Density-matrix bounds for vinylphosphaethyne (H₂CCHCP) as the C1–C2 bond stretches, (8e, 8o)

The model geometry is planar Cs, with these bond lengths in Å: C1–P 1.55; C1–C2 1.42; C2–C3 1.34; C2–H1 1.10; C3–H2 1.09; C3–H3 1.09. Angles: P–C1–C2 180°, C1–C2–C3 125°, H1–C2–C3 119°, H2–C3–C2 121°, H3–C3–C2 121°. Dihedral: C1–C2–C3–H2 180°. From there C1–C2 is set to r = 1.2, 1.42, 1.7, 2.1, 2.4, 2.8 and 3.6 Å, the pieces moving rigidly. At each point H is the Coulomb Hamiltonian of 8 electrons in the 8 natural orbitals of a ¹A′ CASSCF/6-31G solution, with 14 inner orbitals (12 a′, 2 a″) kept full. This finite model is defined by its integrals in double precision, and its lower bounds say nothing about the continuum.

Orbitals at 1.42 Å (Cs labels; main atomic weights):
1 (a′): σ(C1–C2); C1 2p 34%, C2 2p 24%, C2 2s 21%
2 (a′): σ(C2–C3, C3–H3); C2 2p 33%, C3 2s 24%, C3 2p 19%
3 (a′): σ(C2–C3, C3–H3); C3 2p 52%, H3 1s 30%
4 (a″): π(C2–C3); C2 2p 48%, C3 2p 48%
5 (a″): π*(C2–C3); C3 2p 52%, C2 2p 45%
6 (a′): σ*(C2–C3, C3–H3); H3 1s 40%, C3 2s 32%
7 (a′): σ*(C2–C3); C3 2p 38%, C2 2s 27%, H3 1s 14%
8 (a′): σ*(C1–C2); C2 2p 40%, C1 2s 23%, C1 2p 20%

E(r) is H's lowest singlet eigenvalue, in millihartree (mEh) from −455.920 hartree. The correlation energy will mean its depth below the restricted Hartree–Fock solution of H that is reached from Φ, the closed-shell determinant of these orbitals with most weight in that state. How do the lower bounds hold up along this path, and do MP2 or coupled cluster fall below them?

Energy bounds are rounded outwards (lower ones down, upper ones up), and MP2, CCSD and CCSD(T) energies towards E. The bounds' gaps, and the percentages that follow, come from the printed numbers.

⟨H⟩ is linear in the one- and two-electron density matrices (the moments), so its minimum under conditions that every state obeys is a lower bound, here certified in interval arithmetic. The minimizing moments are called the optimum. With annihilators a, occupations n = a†a and their total N, ⟨B†B⟩ ≥ 0 for any linear combination B of monomials aa (D), a†a† (Q) or a†a (G). For aaa (T1) or a†aa (T2), the three-electron terms cancel in ⟨B†B + BB†⟩ ≥ 0. The moments are spin-invariant, and obey the sum rules ⟨X(N − 8)⟩ = ⟨XS_z⟩ = 0 for X = 1 or a†a.

Full CI gives the trial state Ψ (¹A′), which is numerically exact, so the gaps below are the lower bounds' own slack.
r | natural occupations | weight of Φ | correlation energy | E ≤
1.2 Å | 1.99 1.98 1.98 1.93 0.08 0.02 0.02 0.01 | 0.94 | 85.0 | −26.961
1.42 Å | 1.99 1.98 1.98 1.92 0.08 0.02 0.02 0.01 | 0.94 | 93.6 | −93.363
1.7 Å | 1.98 1.98 1.97 1.92 0.08 0.03 0.02 0.02 | 0.93 | 105 | −67.358
2.1 Å | 1.98 1.98 1.91 1.91 0.09 0.09 0.02 0.02 | 0.89 | 122 | 3.839
2.4 Å | 1.98 1.98 1.91 1.82 0.18 0.09 0.02 0.02 | 0.85 | 140 | 47.315
2.8 Å | 1.98 1.98 1.90 1.62 0.39 0.10 0.02 0.02 | 0.75 | 172 | 83.486
3.6 Å | 1.98 1.98 1.90 1.21 0.79 0.10 0.02 0.02 | 0.56 | 246 | 104.481

Lower bounds, with each gap as a share of the correlation energy:
r | DQ | DQG | DQG+T1 | DQG+T1+T2
1.2 Å | −319 (344%) | −35.39 (9.9%) | −28.935 (2.3%) | −27.156 (0.23%)
1.42 Å | −564 (503%) | −102.84 (10%) | −95.62 (2.4%) | −93.597 (0.25%)
1.7 Å | −808 (705%) | −78.26 (10%) | −70.16 (2.7%) | −67.672 (0.30%)
2.1 Å | −882 (726%) | −8.72 (10%) | 0.15 (3.0%) | 3.376 (0.38%)
2.4 Å | −874 (658%) | 33.67 (9.7%) | 43.13 (3.0%) | 46.744 (0.41%)
2.8 Å | −847 (541%) | 68.92 (8.5%) | 79.05 (2.6%) | 82.840 (0.38%)
3.6 Å | −799 (367%) | 90.18 (5.8%) | 100.52 (1.6%) | 103.883 (0.24%)
mean seconds | 0.2 | 0.3 | 0.6 | 4.1

Next is the DQG optimum, uncertified. An eigenvalue is the least value of a condition's mean square over B with coefficients of norm 1 (– if above −10⁻⁵).
r | DQG gap | largest difference from Ψ's occupations | T1 eigenvalue | T2 eigenvalue | gap closed by T1
1.2 Å | 8.429 | 0.0095 | −0.0041 | −0.0063 | 77%
1.42 Å | 9.477 | 0.010 | −0.0044 | −0.0068 | 76%
1.7 Å | 10.902 | 0.012 | −0.0058 | −0.0086 | 74%
2.1 Å | 12.559 | 0.017 | −0.0087 | −0.013 | 71%
2.4 Å | 13.645 | 0.022 | −0.011 | −0.016 | 69%
2.8 Å | 14.566 | 0.025 | −0.015 | −0.023 | 70%
3.6 Å | 14.301 | 0.023 | −0.018 | −0.026 | 72%

At 1.42 Å, Ψ has the leading weights |22220000⟩ 0.937, |22202000⟩ 0.030, |22111010⟩ 0.0040 (digits are occupations of that point's natural orbitals, in order). The DQG optimum violates T1, for example on orbitals 1 [σ(C1–C2)], 2, 3 [σ(C2–C3, C3–H3)], 7 [σ*(C2–C3)] and 8 [σ*(C1–C2)]. Take B₁ = a₈↑a₇↑a₂↑, B₂ = a₈↑a₇↑a₃↑ and B₃ = a₈↑a₇↑a₁↑ (braces are anticommutators).
rounded mean of | Ψ | DQG
{B₁†, B₁} = n₂↑n₇↑n₈↑ + (1−n₂↑)(1−n₇↑)(1−n₈↑) = 1 − n₂↑ − n₇↑ − n₈↑ + n₂↑n₇↑ + n₂↑n₈↑ + n₇↑n₈↑ | 0.0051 | 0.0049
{B₂†, B₂} = n₃↑n₇↑n₈↑ + (1−n₃↑)(1−n₇↑)(1−n₈↑) | 0.0050 | 0.0024
{B₃†, B₃} = n₁↑n₇↑n₈↑ + (1−n₁↑)(1−n₇↑)(1−n₈↑) | 0.0009 | 0.0011
{B₁†, B₂} = [n₇↑n₈↑ − (1−n₇↑)(1−n₈↑)]a†₂↑a₃↑ = −(1 − n₇↑ − n₈↑)a†₂↑a₃↑ | −0.0027 | −0.0035
{B₁†, B₃} = [n₇↑n₈↑ − (1−n₇↑)(1−n₈↑)]a†₂↑a₁↑ = −(1 − n₇↑ − n₈↑)a†₂↑a₁↑ | 0.0014 | 0.0021
{B₂†, B₃} = [n₇↑n₈↑ − (1−n₇↑)(1−n₈↑)]a†₃↑a₁↑ = −(1 − n₇↑ − n₈↑)a†₃↑a₁↑ | −0.0001 | 0.0003
For B = B₁ + B₂ − B₃, the last column gives ⟨B†B + BB†⟩ = 0.0049 + 0.0024 + 0.0011 − 2×0.0035 − 2×0.0021 − 2×0.0003 = −0.0034, against 0.0030 in Ψ. Alone, this 3×3 block gives E ≥ −102.73, closing 1.2% of the gap.

That optimum also violates T2, for example on orbitals 1 [σ(C1–C2)], 2 [σ(C2–C3, C3–H3)], 4 [π(C2–C3)], 5 [π*(C2–C3)] and 8 [σ*(C1–C2)]. Take B₁ = a†₄↓a₅↑a₁↑, B₂ = a†₁↓a₈↑a₂↑ and B₃ = a†₁↓a₈↑a₁↑, with {B₁†, B₂} = 0.
rounded mean of | Ψ | DQG
{B₁†, B₁} = n₁↑(1−n₄↓)n₅↑ + (1−n₁↑)n₄↓(1−n₅↑) = n₄↓ − n₁↑n₄↓ + n₁↑n₅↑ − n₄↓n₅↑ | 0.0371 | 0.0403
{B₂†, B₂} = (1−n₁↓)n₂↑n₈↑ + n₁↓(1−n₂↑)(1−n₈↑) | 0.0103 | 0.0103
{B₃†, B₃} = n₁↑(1−n₁↓)n₈↑ + (1−n₁↑)n₁↓(1−n₈↑) | 0.0021 | 0.0012
{B₁†, B₃} = −[n₁↑ + (1−n₁↑)]a†₁↓a†₅↑a₈↑a₄↓ = −a†₁↓a†₅↑a₈↑a₄↓ | 0.0033 | 0.0054
{B₂†, B₃} = [(1−n₁↓)n₈↑ − n₁↓(1−n₈↑)]a†₂↑a₁↑ = −(n₁↓ − n₈↑)a†₂↑a₁↑ | 0.0035 | 0.0039
For B = B₁ + 2B₂ − 5B₃, the last column gives ⟨B†B + BB†⟩ = 0.0403 + 4×0.0103 + 25×0.0012 − 10×0.0054 − 20×0.0039 = −0.0205, against 0.0278 in Ψ. Alone, this 3×3 block gives E ≥ −102.73, closing 1.2% of the gap.

At 2.8 Å, where the DQG gap is largest in mEh, Ψ has the leading weights |22220000⟩ 0.752, |22202000⟩ 0.174, |22020200⟩ 0.028. The DQG optimum violates T2, for example on orbitals 3 [π(C2–C3)], 4 [σ(C1–C2)], 5 [σ*(C1–C2)] and 6 [π*(C2–C3)]. Take B₁ = a†₃↓a₆↑a₄↑ and B₂ = a†₄↓a₅↑a₄↑.
rounded mean of | Ψ | DQG
{B₁†, B₁} = (1−n₃↓)n₄↑n₆↑ + n₃↓(1−n₄↑)(1−n₆↑) = n₃↓ − n₃↓n₄↑ − n₃↓n₆↑ + n₄↑n₆↑ | 0.207 | 0.204
{B₂†, B₂} = n₄↑(1−n₄↓)n₅↑ + (1−n₄↑)n₄↓(1−n₅↑) | 0.007 | 0.004
{B₁†, B₂} = −[n₄↑ + (1−n₄↑)]a†₄↓a†₆↑a₅↑a₃↓ = −a†₄↓a†₆↑a₅↑a₃↓ | −0.034 | −0.051
In the last column the cross term's size exceeds the Cauchy–Schwarz limit √(0.204×0.004) = 0.029. For B = B₁ + 3B₂, ⟨B†B + BB†⟩ = 0.204 + 9×0.004 − 6×0.051 = −0.066, against 0.066 in Ψ. Alone, this 2×2 block gives E ≥ 69.67, closing 5.1% of the gap.

That optimum also violates T1, for example on orbitals 3 [π(C2–C3)], 4 [σ(C1–C2)], 5 [σ*(C1–C2)] and 6 [π*(C2–C3)]. Take B₁ = a₅↓a₅↑a₃↑ and B₂ = a₆↓a₅↑a₄↑.
rounded mean of | Ψ | DQG
{B₁†, B₁} = n₃↑n₅↑n₅↓ + (1−n₃↑)(1−n₅↑)(1−n₅↓) = 1 − n₃↑ − n₅↑ − n₅↓ + n₃↑n₅↑ + n₃↑n₅↓ + n₅↑n₅↓ | 0.211 | 0.212
{B₂†, B₂} = n₄↑n₅↑n₆↓ + (1−n₄↑)(1−n₅↑)(1−n₆↓) | 0.008 | 0.006
{B₁†, B₂} = [n₅↑ + (1−n₅↑)]a†₃↑a†₅↓a₆↓a₄↑ = a†₃↑a†₅↓a₆↓a₄↑ | 0.034 | 0.051
In the last column the cross term's size exceeds the Cauchy–Schwarz limit √(0.212×0.006) = 0.036. For B = B₁ − 3B₂, ⟨B†B + BB†⟩ = 0.212 + 9×0.006 − 6×0.051 = −0.040, against 0.079 in Ψ. Alone, this 2×2 block gives E ≥ 69.38, closing 3.2% of the gap.

At 3.6 Å, Ψ has the leading weights |22220000⟩ 0.558, |22202000⟩ 0.364, |22020200⟩ 0.021. The DQG optimum violates T2, for example on orbitals 3 [π(C2–C3)], 4 [σ(C1–C2)], 5 [σ*(C1–C2)] and 6 [π*(C2–C3)]. Take B₁ = a†₃↓a₆↑a₄↑ and B₂ = a†₄↓a₅↑a₄↑.
rounded mean of | Ψ | DQG
{B₁†, B₁} = (1−n₃↓)n₄↑n₆↑ + n₃↓(1−n₄↑)(1−n₆↑) = n₃↓ − n₃↓n₄↑ − n₃↓n₆↑ + n₄↑n₆↑ | 0.393 | 0.389
{B₂†, B₂} = n₄↑(1−n₄↓)n₅↑ + (1−n₄↑)n₄↓(1−n₅↑) | 0.011 | 0.004
{B₁†, B₂} = −[n₄↑ + (1−n₄↑)]a†₄↓a†₆↑a₅↑a₃↓ = −a†₄↓a†₆↑a₅↑a₃↓ | −0.053 | −0.071
In the last column the cross term's size exceeds the Cauchy–Schwarz limit √(0.389×0.004) = 0.039. For B = B₁ + 4B₂, ⟨B†B + BB†⟩ = 0.389 + 16×0.004 − 8×0.071 = −0.115, against 0.145 in Ψ. Alone, this 2×2 block, the better of two tried, gives E ≥ 90.56, closing 2.7% of the gap.

MP2, CCSD (iterated from the CISD amplitudes) and CCSD(T) are floating-point values for the same H, on the restricted Hartree–Fock solution that Φ relaxes to. A value below a lower bound is marked with the first rung that shows it. A ? means that the printed bounds do not decide. Unmarked values lie above E.
r | HOMO–LUMO gap (hartree) | MP2 | CCSD | CCSD(T)
1.2 Å | 0.60 | −7.8 | −26.50 | −26.72
1.42 Å | 0.63 | −71.7 | −92.90 | −93.10
1.7 Å | 0.64 | −41.7 | −66.80 | −67.07
2.1 Å | 0.59 | 37.5 | 4.66 | 4.15
2.4 Å | 0.50 | 89.8 | 48.45 | 47.53
2.8 Å | 0.37 | 142.9 | 85.08 | 82.99 ?
3.6 Å | 0.22 | 187.7 | 106.00 | 99.6 < DQG+T1
CCSD(T) is below this H's exact energy at 3.6 Å, by at least 103.883 − 99.6 = 4.283 mEh (1.7% of the correlation energy).

One point's lower bound and another's upper bound enclose E(3.6 Å) − E(1.42 Å), which the trial energies put at 197.844.
conditions | at least | at most | width over that
DQG | 90.18 − (−93.363) = 183.543 | 104.481 − (−102.84) = 207.321 | 12%
DQG+T1 | 100.52 − (−93.363) = 193.883 | 104.481 − (−95.62) = 200.101 | 3.1%
DQG+T1+T2 | 103.883 − (−93.363) = 197.246 | 104.481 − (−93.597) = 198.078 | 0.42%
DQG proves that 1.42 Å is the lowest of these points in this orbital space, whereas DQ cannot rule out 1.2 Å, 1.7 Å, 2.1 Å, 2.4 Å, 2.8 Å or 3.6 Å.